Ground-state bootstrap of a ring of quartic oscillators with one diagonal

On the whole of ℝ⁴, with ħ = 1, H = 0.5p_x² + 0.5p_y² + 0.5p_z² + 0.25p_w² + V and
  V = 0.5(x² + y² + z² + w²) + 0.25(x⁴ + y⁴ + z⁴ + w⁴) + 0.25[(x² − w²)² + (x² − z²)²] + 0.5[(x − y)² + (y − z)² + (z − w)²].
Bound the ground energy E₀ on both sides.

Bounds, including derived ones, are rounded outwards (lower ones down, upper ones up). Widths and growth factors come from the printed numbers, and keep two significant digits.

Expanded, V = 0.75x⁴ − 0.5x²z² − 0.5x²w² + 0.25y⁴ + 0.5z⁴ + 0.5w⁴ + x² − xy + 1.5y² − yz + 1.5z² − zw + w². The ground state is invariant under (x, y, z, w) → (−x, −y, −z, −w). The partial derivatives of V are
  V_x = 3x³ − xz² − xw² + 2x − y
  V_y = y³ − x + 3y − z
  V_z = −x²z + 2z³ − y + 3z − w
  V_w = −x²w + 2w³ − z + 2w
Stationarity, ⟨[H, O]⟩ = 0, gives
  O = xp_x: ⟨p_x²⟩ = 3⟨x⁴⟩ − ⟨x²z²⟩ − ⟨x²w²⟩ + 2⟨x²⟩ − ⟨xy⟩
  O = yp_y: ⟨p_y²⟩ = ⟨y⁴⟩ − ⟨xy⟩ + 3⟨y²⟩ − ⟨yz⟩
  O = zp_z: ⟨p_z²⟩ = −⟨x²z²⟩ + 2⟨z⁴⟩ − ⟨yz⟩ + 3⟨z²⟩ − ⟨zw⟩
  O = wp_w: ⟨p_w²⟩ = −2⟨x²w²⟩ + 4⟨w⁴⟩ − 2⟨zw⟩ + 4⟨w²⟩
  O = xp_y − yp_x: −3⟨x³y⟩ + ⟨xy³⟩ + ⟨xyz²⟩ + ⟨xyw²⟩ − ⟨x²⟩ + ⟨xy⟩ − ⟨xz⟩ + ⟨y²⟩ = 0
  O = xp_z − zp_x: −4⟨x³z⟩ + 3⟨xz³⟩ + ⟨xzw²⟩ − ⟨xy⟩ + ⟨xz⟩ − ⟨xw⟩ + ⟨yz⟩ = 0
So E₀ = ⟨ε⟩, with ε = 2.25x⁴ − 1.5x²z² − 1.5x²w² + 0.75y⁴ + 1.5z⁴ + 1.5w⁴ + 2x² − 2xy + 3y² − 2yz + 3z² − 2zw + 2w².

Every state has ⟨O†O⟩ ≥ 0, and the ground state also has ⟨O†[H, O]⟩ ≥ 0, as O cannot lower its energy. For O = ∂_x + W, with a polynomial W, these are ⟨P⟩ ≥ 0 and ⟨N⟩ ≥ 0, where
  P = xV_x + W² − W_x, N = ½V_xx − 2WV_x + 0.5W_x² + 0.5W_y² + 0.5W_z² + 0.25W_w², and likewise in the other variables, with their own ⟨p²⟩ from above as the first term of P.

From below:
  O = ∂_x + 1.5x − 0.3y: P₁ = 3x⁴ − x²z² − x²w² + 4.25x² − 1.9xy + 0.09y² − 1.5
  O = ∂_y − 0.3x + 1.7y − 0.3z: P₂ = y⁴ + 0.09x² − 2.02xy + 0.18xz + 5.89y² − 2.02yz + 0.09z² − 1.7
  O = ∂_z − 0.3y + 1.7z − 0.4w: P₃ = −x²z² + 2z⁴ + 0.09y² − 2.02yz + 0.24yw + 5.89z² − 2.36zw + 0.16w² − 1.7
  O = ∂_w − 0.4z + 2w: P₄ = −2x²w² + 4w⁴ + 0.16z² − 3.6zw + 8w² − 2
  ε − 0.5P₁ − 0.5P₂ − 0.5P₃ − 0.25P₄ = 0.75x⁴ − 0.5x²z² − 0.5x²w² + 0.25y⁴ + 0.5z⁴ + 0.5w⁴ − 0.17x² − 0.04xy − 0.09xz − 0.035y² + 0.02yz − 0.12yw − 0.03z² + 0.08zw − 0.08w² + 2.95
This is 2.85 plus a sum of squares, whose exact Gram matrix has size 10.
Hence E₀ ≥ 2.85.

From above:
  O = ∂_x + 2.39x + 0.076y + 0.007z + 0.05w: N₅ = −14.34x⁴ − 0.456x³y − 0.042x³z − 0.3x³w + 4.78x²z² + 4.78x²w² + 0.152xyz² + 0.152xyw² + 0.014xz³ + 0.1xz²w + 0.014xzw² + 0.1xw³ − 5.06x² + 4.476xy − 0.028xz − 0.2xw + 0.152y² + 0.014yz + 0.1yw − 0.5z² − 0.5w² + 3.8595875
  O = ∂_y + 0.076x + 2.04y + 0.039z + 0.04w: N₆ = −0.152xy³ − 4.08y⁴ − 0.078y³z − 0.08y³w + 0.152x² + 3.624xy + 0.23xz + 0.08xw − 10.74y² + 3.846yz − 0.24yw + 0.078z² + 0.08zw + 3.5848485
  O = ∂_z + 0.007x + 0.039y + 2.23z − 0.064w: N₇ = 0.014x³z + 0.078x²yz + 4.46x²z² − 0.128x²zw − 0.028xz³ − 0.156yz³ − 8.92z⁴ + 0.256z³w − 0.5x² + 0.014xy − 0.042xz + 0.014xw + 0.078y² + 4.226yz − 0.05yw − 10.38z² + 4.844zw − 0.128w² + 3.988259
  O = ∂_w + 0.05x + 0.04y − 0.064z + 2.73w: N₈ = 0.1x³w + 0.08x²yw − 0.128x²zw + 5.46x²w² − 0.2xw³ − 0.16yw³ + 0.256zw³ − 10.92w⁴ − 0.5x² + 0.1xz − 0.2xw + 0.08yz − 0.16yw − 0.128z² + 5.716zw − 7.92w² + 2.867323
  −ε − 0.25N₅ − 0.26N₆ − 0.27N₇ − 0.22N₈ = 1.335x⁴ + 0.114x³y + 0.00672x³z + 0.053x³w − 0.02106x²yz − 0.0176x²yw − 0.8992x²z² + 0.06272x²zw − 0.8962x²w² + 0.03952xy³ − 0.038xyz² − 0.038xyw² + 0.00406xz³ − 0.025xz²w − 0.0035xzw² + 0.019xw³ + 0.3108y⁴ + 0.02028y³z + 0.0208y³w + 0.04212yz³ + 0.0352yw³ + 0.9084z⁴ − 0.06912z³w − 0.05632zw³ + 0.9024w⁴ − 0.52952x² − 0.06502xy − 0.06346xz + 0.06942xw − 0.26666y² − 0.16208yz + 0.0861yw − 0.06452z² − 0.5862zw − 0.09804w² − 3.604598475
This is −4.03 plus a sum of squares, whose exact Gram matrix has size 11.
Hence E₀ ≤ 4.03.

Give weight 1 to x, y, z and w and weight 2 to each momentum. Both conditions, for all O up to a total weight, and stationarity, for products of two such O, form a semidefinite program in the moments. Its least and greatest ⟨H⟩ bound E₀, and its duals are checked exactly. The width between the bounds is relative to the zero-point energy, E₀ − min V ≈ 3.23.

constraints | free moments | lower | upper | width | seconds
⟨V⟩ with position moments only | 45 | 0 | none | — | 0.04
weight 2, without ⟨O†[H, O]⟩ ≥ 0 | 39 | 2.94 | none | — | 0.05
weight 2 (19 operators) | 39 | 2.94 | 3.76 | 0.25 | 0.08
weight 3 (55 operators) | 143 | 3.2319 | 3.252 | 0.0062 | 2

Trial states give E₀ ≤ 3.286 (Hartree product) and E₀ ≤ 3.2333 (15 oscillator states a variable). The bootstrap's upper bound passes the first at weight 3.

With constraints left out at weight 3, each bound's distance from the opposite end of the best interval, [3.2319, 3.2333], grows by the factor in brackets:

restriction | lower | upper
momenta appear in no product | 3.2284 (×3.5) | 3.64 (×20)
⟨O†O⟩ only without momenta | 1.99 (×890) | 3.67 (×22)
⟨O†[H, O]⟩ ≥ 0 only to weight 2, stationarity kept | 2.94 (×210) | 3.76 (×26)
no O of weight 3 acts on x | 3.10 (×95) | 3.45 (×11)
no O of weight 3 acts on w | 3.175 (×42) | 3.330 (×4.9)

The same constraints bound other means. The further columns are uncertified.

mean of | certified at weight 3 | a loose optimum at weight 2, without ⟨O†[H, O]⟩ ≥ 0 | Hartree product state
x² | [0.2613, 0.2706] | 0.3380 | 0.26
y² | [0.2704, 0.2728] | 0.30 | 0.26
z² | [0.2551, 0.2597] | 0.30 | 0.25
w² | [0.2119, 0.2168] | 0.26 | 0.21
xy | [0.0360, 0.0397] | 0.061 | 0 within 10⁻⁴
zw | [0.0324, 0.0365] | 0.056 | 0 within 10⁻⁴
yw | [0.0067, 0.0092] | 0.016 | 0 within 10⁻⁴
x⁴ | [0.197, 0.209] | 0.1142 | 0.19
p_x² | [0.962, 0.980] | 0.77 | 0.97

The loose optimum has ⟨x⁴⟩/⟨x²⟩² = 1.00, as if |x| took a single value, while the true ratio is in [2.69, 3.07]. O = 0.05x + 0.1y + 0.21z + w has zero mean, ⟨O[H, O]⟩ ≤ 0.2784 and ⟨O²⟩ ≥ 0.2442, so E₁ − E₀ ≤ 1.141 (diagonalization gives 1.118). The variance of z is at least 0.255, so the dipole sum rule makes its polarizability at least 4 × 0.255² ≥ 0.260.